A strict-correlation bound on the ground state of three electrons hopping on 8 sites of a square lattice

A finite lattice model has three spin-polarized electrons, at most one per site. The sites are A (2,0), B (2,1), C (3,1), D (0,2), E (1,2), F (2,2), G (3,2), H (2,3):

      A
      B C
  D E F G
      H

The Coulomb pair energy 36/r is rounded to w = 36, 25, 18, 16, 13, 12, 11 at squared distances r² = 1, 2, 4, 5, 8, 9, 10. A uniform field, adding 11 per unit of the first coordinate, gives the rounded site energies v = A 22, B 22, C 33, D 0, E 11, F 22, G 33, H 22. With n_i counting the particles on site i, the Hamiltonian is Ĥ = T + Σ v_i n_i + W, where W is the total repulsion and T hops with amplitude −t = −15 along the bonds AB, BC, BF, CG, DE, EF, FG, FH. E₀ is its lowest eigenvalue.

Bounds are rounded outwards (lower ones down, upper ones up). Gaps come from the printed numbers.

The pair energies are
   B  C  D  E  F  G  H
A 36 25 13 16 18 16 12
B    36 16 25 36 25 18
C       11 16 25 36 16
D          36 18 12 16
E             36 18 25
F                36 36
G                   25

Upper bounds. Without hopping, the best configuration (list of occupied sites) is ADH, with repulsion 13 + 12 + 16 = 41 and site energy 44, so E₀ ≤ 85. A trial vector from diagonalizing 56 states gives E₀ ≤ 45.37, with ⟨n⟩ = A 0.58, B 0.34, C 0.12, D 0.85, E 0.20, F 0.39, G 0.14, H 0.39 (rounding makes them total 3.01). Gaps are relative to the 39.63 that hopping gains.

Lower bounds. For any potential u, Ĥ = (T + Σ (v_i + u_i) n_i) + (W − Σ u_i n_i). The first part describes free fermions, and is at least the sum of its lowest filled levels, which are rounded down here. The second is classical, and is at least its minimum over the 56 configurations.
1. Take u = 0. The filled levels sum to −16.13 − 5.93 + 9.36 = −12.70. The classical minimum is 41, at ADG (tied with ADH). So E₀ ≥ 28.30 (gap 43%).
2. Take u = −v, which leaves bare hopping. The filled levels sum to −36.08 − 18.44 − 10.10 = −64.62. The classical minimum is 41 + 44 = 85, at ADH. So E₀ ≥ 20.38 (gap 63%).
3. Take the mean field of the trial occupations, Σ_{j≠i} w_ij ⟨n_j⟩, rounded and shifted: u = (7, 32, 24, 0, 41, 31, 24, 15). The filled levels sum to −4.41 + 14.93 + 25.60 = 36.12. The classical minimum is 68 − 97 = −29, at BEG. So E₀ ≥ 7.12 (gap 97%).
4. Maximize over u, which is Kohn–Sham theory with the strictly correlated functional, and round: u = (2, 14, 7, 8, 22, 13, 0, 2). The filled levels sum to −4.02 + 3.18 + 15.55 = 14.71. The classical minimum is 57 − 31 = 26, at ACE (tied with ADF, AEG, BDH, CDE, CDF, CDH and CEH). So E₀ ≥ 40.71 (gap 12%).

Before u is rounded, mixtures of the free ground states and of the classical minima share one density, A 0.52, B 0.36, C 0.13, D 0.82, E 0.23, F 0.40, G 0.16, H 0.38 (uncertified). The determinant of the filled levels is itself a trial state, with energy at most 46.3. The gap of 4.66 has two sources: the trial vector lies 0.64 above step 4's sum of levels and 4.02 above its classical minimum. Eight of the vector's likeliest configurations are
configuration | repulsion W | Σu | W − Σu above its minimum | probability
ADF | 13 + 18 + 18 = 49 | 23 | 0 | 0.206
ADH | 13 + 12 + 16 = 41 | 12 | 3 | 0.138
BDH | 16 + 18 + 16 = 50 | 24 | 0 | 0.122
BDF | 16 + 36 + 18 = 70 | 35 | 9 | 0.092
ADG | 13 + 16 + 12 = 41 | 10 | 5 | 0.070
CDH | 11 + 16 + 16 = 43 | 17 | 0 | 0.039
AEF | 16 + 18 + 36 = 70 | 37 | 7 | 0.032
AEH | 16 + 12 + 25 = 53 | 26 | 1 | 0.031

Changing the hopping, with u optimized anew and each gap relative to that hopping's gain:
t | E₀ ≥, with u = 0 | E₀ ≥, best u | E₀ ≤ | gap
1 | 72.2 | 84.71596 | 84.72084 | 1.7%
2 | 70.3 | 83.813 | 83.890 | 6.9%
8 | 54.5 | 67.10 | 69.97 | 19%
15 | 28.3 | 40.71 | 45.37 | 12%
20 | 7.9 | 21.00 | 26.10 | 8.7%
80 | −246.3 | −230.29 | −224.16 | 2.0%